Hydrogen in a spherical cavity with a harmonic potential and a Robin wall: local-energy bounds

In atomic units, H = −½∇² − 1/r + 8r² acts in the 3D continuum region r < 0.5, with ∂ψ/∂r = ½ψ at r = 0.5. Bound E, the lowest level with ℓ = 0, from both sides. Levels are counted within that sector.

Bounds are rounded outwards (lower ones down, upper ones up). Gaps come from the printed numbers.

Put r = ½x and write the radial function as f(x). On 0 < x < 1,
  Hf = [−2x f″ − 4f′ − (2 − 2x³)f]/x.
The boundary condition is f′(1) = (1/4)f(1). If f > 0 inside, E lies between the extremes of the local energy e = Hf/f (Barta). For e to stay finite, f needs f′(0) = −½f(0) (the cusp).

Degree 2 allows:
  f = 14 − 7x + 5x²,
  f′ = −7 + 10x,
  f″ = 10,
  x·Hf = −46x − 10x² + 28x³ − 14x⁴ + 10x⁵,
  e = (−46 − 10x + 28x² − 14x³ + 10x⁴)/(14 − 7x + 5x²).
Expand both polynomials in x^j(1 − x)^(4 − j):
j | numerator | denominator | ratio
0 | −46 | 14 | −3.29
1 | −194 | 49 | −3.96
2 | −278 | 68 | −4.09
3 | −172 | 45 | −3.82
4 | −32 | 12 | −2.67
The denominators are positive, so f has no other zero and e is a weighted mean of the ratios. Rows 2 and 4, rounded outwards, prove −4.09 ≤ E ≤ −2.66.

Degree 6 does better:
  f = 350 − 175x + 127x² − 35x³ + 30x⁴ − 9x⁵ + 4x⁶,
  f′ = −175 + 254x − 105x² + 120x³ − 45x⁴ + 24x⁵,
  f″ = 254 − 210x + 360x² − 180x³ + 120x⁴,
  x·Hf = −1174x + 586x² − 430x³ + 130x⁴ − 64x⁵ − 78x⁶ + 60x⁷ − 18x⁸ + 8x⁹,
  e = (−1174 + 586x − 430x² + 130x³ − 64x⁴ − 78x⁵ + 60x⁶ − 18x⁷ + 8x⁸)/(350 − 175x + 127x² − 35x³ + 30x⁴ − 9x⁵ + 4x⁶).
Expand both polynomials in x^j(1 − x)^(8 − j):
j | numerator | denominator | ratio
0 | −1174 | 350 | −3.3543
1 | −8806 | 2625 | −3.3547
2 | −29200 | 8702 | −3.3556
3 | −55888 | 16652 | −3.3562
4 | −67534 | 20135 | −3.3541
5 | −52868 | 15776 | −3.3512
6 | −26274 | 7837 | −3.3526
7 | −7608 | 2263 | −3.3619
8 | −980 | 292 | −3.3562
Rows 7 and 5, rounded outwards, prove −3.3620 ≤ E ≤ −3.3511. Subdivision sharpens that to −3.3578 ≤ E ≤ −3.3540, with e least near x = 0.92.

The next level in the sector is Δ ≈ 37.6 higher. Polynomials fitted to flatten e about a numerical solution's energy, checked exactly, give:
degree | lower | upper | gap/Δ | seconds
4 | −3.372 | −3.327 | 0.0012 | 0.008
6 | −3.3565 | −3.3552 | 3.5e-5 | 0.01
8 | −3.355925 | −3.355909 | 4.3e-7 | 0.01

At E ≈ −3.356 the eigenfunction's series begins 1 − 0.5x + 0.363x² − 0.100x³ + 0.0855x⁴ − 0.0251x⁵, and f/350 begins 1 − 0.5x + 0.363x² − 0.1x³ + 0.0857x⁴ − 0.0257x⁵. The printed f of degree 6 has ⟨r⟩ ≈ 0.3723, against 0.3723 for the eigenfunction (both uncertified). Its bounds are 1.0e-4 Δ apart, while its mean energy agrees with E to 1e-8 Δ.

Local-energy bounds on the same level as the outer wall moves:
outer wall's r | lower | upper
0.35 | −5.892 | −5.891
0.45 | −4.082 | −4.081
0.5 | −3.356 | −3.355
0.65 | −1.515 | −1.514
Enlarging the cavity from 0.35 to 0.45 raises the level, which couldn't happen with ψ = 0 on that wall.